A lower bound worked in full for cyclic CH₄OSi, (4e, 4o)

The model geometry is Cs, with these bond lengths in Å: C–O 1.45; Si–C 1.82; Si–O 1.69; C–H1, C–H2 1.09; Si–H3, Si–H4 1.48. Angles: H1–C–Si 122°, H3–Si–C 122°. Dihedrals: O–C–Si–H3 −99°, H1–C–Si–O −101°. H is the Coulomb Hamiltonian of 4 electrons in the 4 natural orbitals of a ¹A′ CASSCF/cc-pVDZ solution, with 14 inner orbitals (11 a′, 3 a″) kept full.

Orbitals (Cs labels; main atomic weights):
1 (a′): σ(C–H); H1/H2 1s 44%, C 2p 28%
2 (a″): σ(C–H); C 2p 54%, H1/H2 1s 44%
3 (a′): σ*(C–H); H1/H2 1s 53%, C 2s 28%
4 (a″): σ*(C–H); H1/H2 1s 53%, C 2p 40%

With E_pq = Σ_σ a†_pσ a_qσ, and leaving out the constant energy of the nuclei and inner orbitals, H = Σ h_pq E_pq + ½ Σ (pq|rs)(E_pq E_rs − δ_qr E_ps). The integrals below, rounded to whole millihartrees (mEh), define this finite model, whose lower bounds say nothing about the continuum. Those not related to them by permutation symmetry are zero.
h₁₁ = −2257, h₂₂ = −2014, h₃₃ = −1307, h₄₄ = −1236, h₁₃ = 237, h₂₄ = −173
(11|11) = 596, (22|22) = 532, (33|33) = 597, (44|44) = 591, (11|22) = 533, (11|33) = 577, (11|44) = 535, (22|33) = 526, (22|44) = 538, (33|44) = 553
(12|12) = 143, (13|13) = 123, (14|14) = 50, (23|23) = 69, (24|24) = 121, (34|34) = 134
(11|13) = −91, (11|24) = 49, (12|14) = −23, (12|23) = 51, (12|34) = −127, (13|22) = −47, (13|24) = −97, (13|33) = −84, (13|44) = −70, (14|23) = −56, (14|34) = 32, (22|24) = 53, (23|34) = −58, (24|33) = 40, (24|44) = 86

Enclose its lowest singlet energy E by a trial state and a certificate short enough to check.

Energy bounds are rounded outwards (lower ones down, upper ones up), and floors on eigenvalues and the certificate's constant are rounded down. Gaps come from the printed energies.

The determinant Φ with occupations |2200⟩ has E₀ = 2h₁₁ + 2h₂₂ + (11|11) + (22|22) + 4(11|22) − 2(12|12) = −5568. These orthogonal functions have its spin:
E₃₁E₄₂Φ, with squared norm 4 and coupling to Φ 4(13|24) − 2(14|23) = −276
E₄₂²Φ/2, with coupling to Φ (24|24) = 121, lies −2h₂₂ + 2h₄₄ − (22|22) + (44|44) − 4(11|22) + 4(11|44) + 2(12|12) − 2(14|14) = 1809 above it
E₃₁²Φ/2, with coupling to Φ (13|13) = 123
E₃₂²Φ/2, with coupling to Φ (23|23) = 69
E₄₁²Φ/2, with coupling to Φ (14|14) = 50
On Φ and these, H − E₀ has the lower triangle [0; −276, 8248; 121, −134, 1809; 123, −134, 0, 2021; 69, 366, 134, 143, 1695; 50, 366, 143, 134, 0, 2101]. The coefficients 1, 0.03, −0.06, −0.05, −0.04, −0.02 give E ≤ −5568 − 26.9663/1.0117 ≤ −5594.65. Full CI, which is numerically exact, gives E ≤ −5602.484, so the correlation energy E₀ − E is 34.484 mEh.

On 4 electrons, H is a sum over pairs of K = (h + h′)/3 + v, where h and h′ act on the pair's two electrons and v is their repulsion. A singlet has on average 3 singlet and 3 triplet pairs. Each costs at least K's lowest eigenvalue for its spin (the D condition). The normalized pair 11 has 2×(−2257)/3 + 596 = −908.7, and 12 has (−2257 − 2014)/3 + 533 ± 143. Here are K's blocks, as rounded lower triangles, each with a floor on its eigenvalues that was proved by exact elimination.
Singlet 11, 13, 22, 24, 33, 44: [−908.7; −17.0, −488.0; 143.0, 72.1, −810.7; −32.5, −183.0, −6.6, −424.3; 123.0, −7.1, 69.0, −82.0, −274.3; 50.0, 45.3, 121.0, 40.1, 134.0, −233.0] ≥ −1025.0
Singlet 12, 14, 23, 34: [−747.7; −31.7, −579.3; 83.0, −224.0, −512.0; −153.0, 41.0, −75.7, −160.7] ≥ −810.4
Triplet 12, 14, 23, 34: [−1033.7; 14.3, −679.3; 19.0, −30.0, −650.0; −41.0, −23.0, −40.3, −428.7] ≥ −1037.8
Triplet 13, 24: [−734.0; −71.0, −666.3] ≥ −778.9
So E ≥ −3×1025.0 − 3×1037.8 = −6188.4, a gap of 1699% of the correlation energy.

Holes give the Q condition. The full shell has the Fock elements F₁₁ = −2257 + 596 + 2×533 − 143 + 2×577 − 123 + 2×535 − 50 = 1313, F₂₂ = −2014 + 532 + 2×533 − 143 + 2×526 − 69 + 2×538 − 121 = 1379, F₃₃ = −1307 + 597 + 2×577 − 123 + 2×526 − 69 + 2×553 − 134 = 2276, F₄₄ = −1236 + 591 + 2×535 − 50 + 2×538 − 121 + 2×553 − 134 = 2302, F₁₃ = −255 and F₂₄ = 225, and the energy tr(h + F) = 456. Its 4 holes have −F for h and the same repulsion, and form 3 singlet and 3 triplet pairs.
Singlet 11, 13, 22, 24, 33, 44: [−279.3; −8.5, −496.3; 143.0, 72.1, −387.3; −32.5, −183.0, −31.1, −568.0; 123.0, 1.4, 69.0, −82.0, −920.3; 50.0, 45.3, 121.0, 15.6, 134.0, −943.7] ≥ −1086.6
Singlet 12, 14, 23, 34: [−221.3; −49.0, −620.0; 89.0, −224.0, −623.3; −153.0, 47.0, −93.0, −839.0] ≥ −899.6
Triplet 12, 14, 23, 34: [−507.3; −3.0, −720.0; 13.0, −30.0, −761.3; −41.0, −17.0, −23.0, −1107.0] ≥ −1112.2
Triplet 13, 24: [−742.3; −71.0, −810.0] ≥ −854.9
So E ≥ 456 − 3×1086.6 − 3×1112.2 = −6140.4, a gap of 1560%.

Subtracting squares first does better. Let γ_pq = ⟨E_pq⟩ and Γ_pq,rs = Σ_στ ⟨a†_pσ a†_qτ a_sτ a_rσ⟩ = Γ_qp,sr = Γ_rs,pq in a real state, so that ⟨H⟩ = Σ h_pq γ_pq + ½ Σ (pr|qs) Γ_pq,rs. ‖B‖² is ⟨B†B⟩ summed over any spin components, P†_pq = a†_p↑a†_q↓ + a†_q↑a†_p↓ (one term if p = q), and σ_pq = a†_p σ a_q with Pauli's matrices.
s₁ = ‖P†₁₂ + 0.34P†₂₃ − 0.14P†₁₄ − 0.1P†₃₄‖² = 2.2904 − 1.0196γ₁₁ − 1.1156γ₂₂ − 0.1256γ₃₃ − 0.0296γ₄₄ − 0.708γ₁₃ + 0.348γ₂₄ + Γ₁₂,₁₂ + Γ₁₂,₂₁ + 0.0196Γ₁₄,₁₄ + 0.0196Γ₁₄,₄₁ + 0.1156Γ₂₃,₂₃ + 0.1156Γ₂₃,₃₂ + 0.01Γ₃₄,₃₄ + 0.01Γ₃₄,₄₃ − 0.28Γ₁₂,₁₄ + 0.68Γ₁₂,₂₃ + 0.68Γ₁₂,₃₂ − 0.2Γ₁₂,₃₄ − 0.28Γ₁₂,₄₁ − 0.2Γ₁₂,₄₃ − 0.0952Γ₁₄,₂₃ − 0.0952Γ₁₄,₃₂ + 0.028Γ₁₄,₃₄ + 0.028Γ₁₄,₄₃ − 0.068Γ₂₃,₃₄ − 0.068Γ₂₃,₄₃
s₂ = ‖P†₂₂ + 0.75P†₁₁ + 0.09P†₃₃ + 0.09P†₄₄‖² = 1.5787 − 0.5625γ₁₁ − γ₂₂ − 0.0081γ₃₃ − 0.0081γ₄₄ + 0.28125Γ₁₁,₁₁ + 0.5Γ₂₂,₂₂ + 0.00405Γ₃₃,₃₃ + 0.00405Γ₄₄,₄₄ + 0.75Γ₁₁,₂₂ + 0.0675Γ₁₁,₃₃ + 0.0675Γ₁₁,₄₄ + 0.09Γ₂₂,₃₃ + 0.09Γ₂₂,₄₄ + 0.0081Γ₃₃,₄₄
s₃ = ‖E₁₂ − 0.95E₃₄ + 0.31E₂₃‖² = γ₂₂ + 0.0961γ₃₃ + 0.9025γ₄₄ + Γ₁₂,₂₁ + 0.0961Γ₂₃,₃₂ + 0.9025Γ₃₄,₄₃ + 0.62Γ₁₃,₂₂ − 1.9Γ₁₄,₂₃ − 0.589Γ₂₄,₃₃
s₄ = ‖E₂₄ − 0.75E₁₃ + 0.12E₄₂ − 0.12E₃₁‖² = 0.0144γ₁₁ + 0.0144γ₂₂ + 0.5625γ₃₃ + γ₄₄ + 0.5769Γ₁₃,₃₁ + 1.0144Γ₂₄,₄₂ + 0.18Γ₁₁,₃₃ − 0.42Γ₁₂,₃₄ − 1.5288Γ₁₄,₃₂ + 0.24Γ₂₂,₄₄
s₅ = ‖σ₁₂ − 0.79σ₃₄ − 0.63σ₄₃ + 0.5σ₂₁‖² = 0.75γ₁₁ + 3γ₂₂ + 1.1907γ₃₃ + 1.8723γ₄₄ − 2.5Γ₁₂,₁₂ − 1.25Γ₁₂,₂₁ − 2.042Γ₃₄,₃₄ − 1.021Γ₃₄,₄₃ − 3Γ₁₁,₂₂ + 2.05Γ₁₃,₂₄ + 4.1Γ₁₃,₄₂ + 2.21Γ₁₄,₂₃ + 4.42Γ₁₄,₃₂ − 2.9862Γ₃₃,₄₄
s₆ = ‖P†₂₄ − 0.95P†₁₁ − 0.21P†₁₃‖² = 2.9907 − 0.9466γ₁₁ − γ₂₂ − 0.0441γ₃₃ − γ₄₄ − 0.399γ₁₃ + 0.45125Γ₁₁,₁₁ + 0.0441Γ₁₃,₁₃ + 0.0441Γ₁₃,₃₁ + Γ₂₄,₂₄ + Γ₂₄,₄₂ + 0.399Γ₁₁,₁₃ − 1.9Γ₁₁,₂₄ − 0.42Γ₁₃,₂₄ − 0.42Γ₁₃,₄₂
s₇ = ‖P†₂₄ − 0.87P†₁₃ − 0.74P†₂₂‖² = 4.0614 − 0.7569γ₁₁ − 1.5476γ₂₂ − 0.7569γ₃₃ − γ₄₄ + 1.48γ₂₄ + 0.7569Γ₁₃,₁₃ + 0.7569Γ₁₃,₃₁ + 0.2738Γ₂₂,₂₂ + Γ₂₄,₂₄ + Γ₂₄,₄₂ + 1.2876Γ₁₃,₂₂ − 1.74Γ₁₃,₂₄ − 1.74Γ₁₃,₄₂ − 1.48Γ₂₂,₂₄
s₈ = ‖E₂₃ − 0.94E₁₄ + 0.07E₃₂ − 0.05E₄₁‖² = 0.0025γ₁₁ + 0.0049γ₂₂ + γ₃₃ + 0.8836γ₄₄ + 0.8861Γ₁₄,₄₁ + 1.0049Γ₂₃,₃₂ + 0.094Γ₁₁,₄₄ − 0.2316Γ₁₂,₄₃ − 1.887Γ₁₃,₄₂ + 0.14Γ₂₂,₃₃
s₉ = ‖σ₁₃ − 0.68σ₂₄ − 0.1σ₃₁ + 0.09σ₄₂‖² = 0.03γ₁₁ + 0.0243γ₂₂ + 3γ₃₃ + 1.3872γ₄₄ − 2.02Γ₁₃,₁₃ − 1.01Γ₁₃,₃₁ − 0.941Γ₂₄,₂₄ − 0.4705Γ₂₄,₄₂ + 0.6Γ₁₁,₃₃ − 0.316Γ₁₂,₃₄ − 0.632Γ₁₂,₄₃ + 2.756Γ₁₄,₂₃ + 1.378Γ₁₄,₃₂ + 0.3672Γ₂₂,₄₄
s₁₀ = ‖E₁₃ − 0.14E₄₄ + 0.07E₃₁ − 0.07E₄₂‖² = 0.0049γ₁₁ + 0.0049γ₂₂ + γ₃₃ + 0.0196γ₄₄ + 0.0196γ₂₄ + 1.0049Γ₁₃,₃₁ + 0.0049Γ₂₄,₄₂ + 0.0196Γ₄₄,₄₄ + 0.14Γ₁₁,₃₃ − 0.14Γ₁₂,₃₄ − 0.0098Γ₁₄,₃₂ − 0.2996Γ₁₄,₃₄ + 0.0196Γ₂₄,₄₄

In ⟨H⟩ − 139s₁ − 248s₂ − 101.7s₃ − 258.7s₄ − 15s₅ − 22.6s₆ − 26.5s₇ − 182s₈ − 30s₉ − 168s₁₀, these coefficients change:
constant: −2.2904×139 − 1.5787×248 − 2.9907×22.6 − 4.0614×26.5 ≥ −885.11
γ₁₁: −2257 + 1.0196×139 + 0.5625×248 − 0.0144×258.7 − 0.75×15 + 0.9466×22.6 + 0.7569×26.5 − 0.0025×182 − 0.03×30 − 0.0049×168 ≈ −1951.48
γ₂₂: −2014 + 1.1156×139 + 248 − 101.7 − 0.0144×258.7 − 3×15 + 22.6 + 1.5476×26.5 − 0.0049×182 − 0.0243×30 − 0.0049×168 ≈ −1700.19
γ₃₃: −1307 + 0.1256×139 + 0.0081×248 − 0.0961×101.7 − 0.5625×258.7 − 1.1907×15 + 0.0441×22.6 + 0.7569×26.5 − 182 − 3×30 − 168 ≈ −1879.63
γ₄₄: −1236 + 0.0296×139 + 0.0081×248 − 0.9025×101.7 − 258.7 − 1.8723×15 + 22.6 + 26.5 − 0.8836×182 − 1.3872×30 − 0.0196×168 ≈ −1765.07
γ₁₃: 474 + 0.708×139 + 0.399×22.6 ≈ 581.43
γ₂₄: −346 − 0.348×139 − 1.48×26.5 − 0.0196×168 ≈ −436.88
Γ₁₁,₁₁: 298 − 0.28125×248 − 0.45125×22.6 ≈ 218.05
Γ₁₂,₁₂: 533 − 139 + 2.5×15 = 431.5
Γ₁₂,₂₁: 143 − 139 − 101.7 + 1.25×15 = −78.95
Γ₁₃,₁₃: 577 − 0.0441×22.6 − 0.7569×26.5 + 2.02×30 ≈ 616.55
Γ₁₃,₃₁: 123 − 0.5769×258.7 − 0.0441×22.6 − 0.7569×26.5 + 1.01×30 − 1.0049×168 ≈ −185.82
Γ₁₄,₁₄: 535 − 0.0196×139 ≈ 532.28
Γ₁₄,₄₁: 50 − 0.0196×139 − 0.8861×182 ≈ −113.99
Γ₂₂,₂₂: 266 − 0.5×248 − 0.2738×26.5 ≈ 134.74
Γ₂₃,₂₃: 526 − 0.1156×139 ≈ 509.93
Γ₂₃,₃₂: 69 − 0.1156×139 − 0.0961×101.7 − 1.0049×182 ≈ −139.73
Γ₂₄,₂₄: 538 − 22.6 − 26.5 + 0.941×30 = 517.13
Γ₂₄,₄₂: 121 − 1.0144×258.7 − 22.6 − 26.5 + 0.4705×30 − 0.0049×168 ≈ −177.23
Γ₃₃,₃₃: 298.5 − 0.00405×248 ≈ 297.5
Γ₃₄,₃₄: 553 − 0.01×139 + 2.042×15 = 582.24
Γ₃₄,₄₃: 134 − 0.01×139 − 0.9025×101.7 + 1.021×15 ≈ 56.14
Γ₄₄,₄₄: 295.5 − 0.00405×248 − 0.0196×168 ≈ 291.2
Γ₁₁,₁₃: −182 − 0.399×22.6 ≈ −191.02
Γ₁₁,₂₂: 143 − 0.75×248 + 3×15 = 2
Γ₁₁,₂₄: −46 + 1.9×22.6 = −3.06
Γ₁₁,₃₃: 123 − 0.0675×248 − 0.18×258.7 − 0.6×30 − 0.14×168 ≈ 18.17
Γ₁₁,₄₄: 50 − 0.0675×248 − 0.094×182 ≈ 16.15
Γ₁₂,₁₄: 98 + 0.28×139 = 136.92
Γ₁₂,₂₃: 102 − 0.68×139 = 7.48
Γ₁₂,₃₂: −94 − 0.68×139 = −188.52
Γ₁₂,₃₄: −194 + 0.2×139 + 0.42×258.7 + 0.316×30 + 0.14×168 ≈ −24.55
Γ₁₂,₄₁: −46 + 0.28×139 = −7.08
Γ₁₂,₄₃: −112 + 0.2×139 + 0.2316×182 + 0.632×30 ≈ −23.09
Γ₁₃,₂₂: 102 − 0.62×101.7 − 1.2876×26.5 ≈ 4.82
Γ₁₃,₂₄: −254 − 2.05×15 + 0.42×22.6 + 1.74×26.5 ≈ −229.15
Γ₁₃,₄₂: −112 − 4.1×15 + 0.42×22.6 + 1.74×26.5 + 1.887×182 ≈ 225.54
Γ₁₄,₂₃: −254 + 0.0952×139 + 1.9×101.7 − 2.21×15 − 2.756×30 ≈ −163.37
Γ₁₄,₃₂: −194 + 0.0952×139 + 1.5288×258.7 − 4.42×15 − 1.378×30 + 0.0098×168 ≈ 108.74
Γ₁₄,₃₄: −140 − 0.028×139 + 0.2996×168 ≈ −93.56
Γ₁₄,₄₃: 64 − 0.028×139 ≈ 60.11
Γ₂₂,₂₄: 106 + 1.48×26.5 = 145.22
Γ₂₂,₃₃: 69 − 0.09×248 − 0.14×182 = 21.2
Γ₂₂,₄₄: 121 − 0.09×248 − 0.24×258.7 − 0.3672×30 ≈ 25.58
Γ₂₃,₃₄: −116 + 0.068×139 ≈ −106.55
Γ₂₃,₄₃: 80 + 0.068×139 ≈ 89.45
Γ₂₄,₃₃: −116 + 0.589×101.7 ≈ −56.1
Γ₂₄,₄₄: 172 − 0.0196×168 ≈ 168.71
Γ₃₃,₄₄: 134 − 0.0081×248 + 2.9862×15 ≈ 176.78
Sharing each, unrounded, among its equal moments gives new integrals, and a new K.
Singlet 11, 13, 22, 24, 33, 44: [−864.88; 1.97, −846.31; 2.00, 3.41, −863.97; −2.16, −1.81, −0.29, −815.19; 18.17, 18.25, 21.20, −39.67, −658.10; 16.15, 45.25, 25.58, 16.32, 176.78, −594.31] ≥ −866.68
Singlet 12, 14, 23, 34: [−864.67; −7.89, −820.57; 6.38, −27.31, −823.08; −23.82, 80.18, −81.36, −576.52] ≥ −866.72
Triplet 12, 14, 23, 34: [−706.77; −0.81, −592.58; 1.10, −136.05, −543.61; −0.73, 20.07, −25.19, −688.80] ≥ −706.81
Triplet 13, 24: [−474.67; −227.34, −460.72] ≥ −695.15
So E ≥ −885.11 − 3×866.72 − 3×706.81 = −5605.70, a gap of 9.3%, and with the short trial state −5605.70 ≤ E ≤ −5594.65.

What each square buys, with the weights optimized afresh each time:
square | E ≥ with those up to it | E ≥ with all but it
s₁ | −5930 | −5716.5
s₂ | −5732.5 | −5893
s₃ | −5661.5 | −5652.2
s₄ | −5645.3 | −5629.7
s₅ | −5627.8 | −5628.7
s₆ | −5621.7 | −5615.2
s₇ | −5615.6 | −5616.4
s₈ | −5610.8 | −5612.9
s₉ | −5608.7 | −5610.5
s₁₀ | −5605.4 | −5608.7

A semidefinite program over all squares of aa, a†a† and a†a (DQG) certifies −5603.247 (a gap of 2.2%, in 0.03 s). Adding T1 and T2′, the sums of two squares of cubic operators whose three-electron terms cancel, gives −5602.485 (within 0.002 mEh).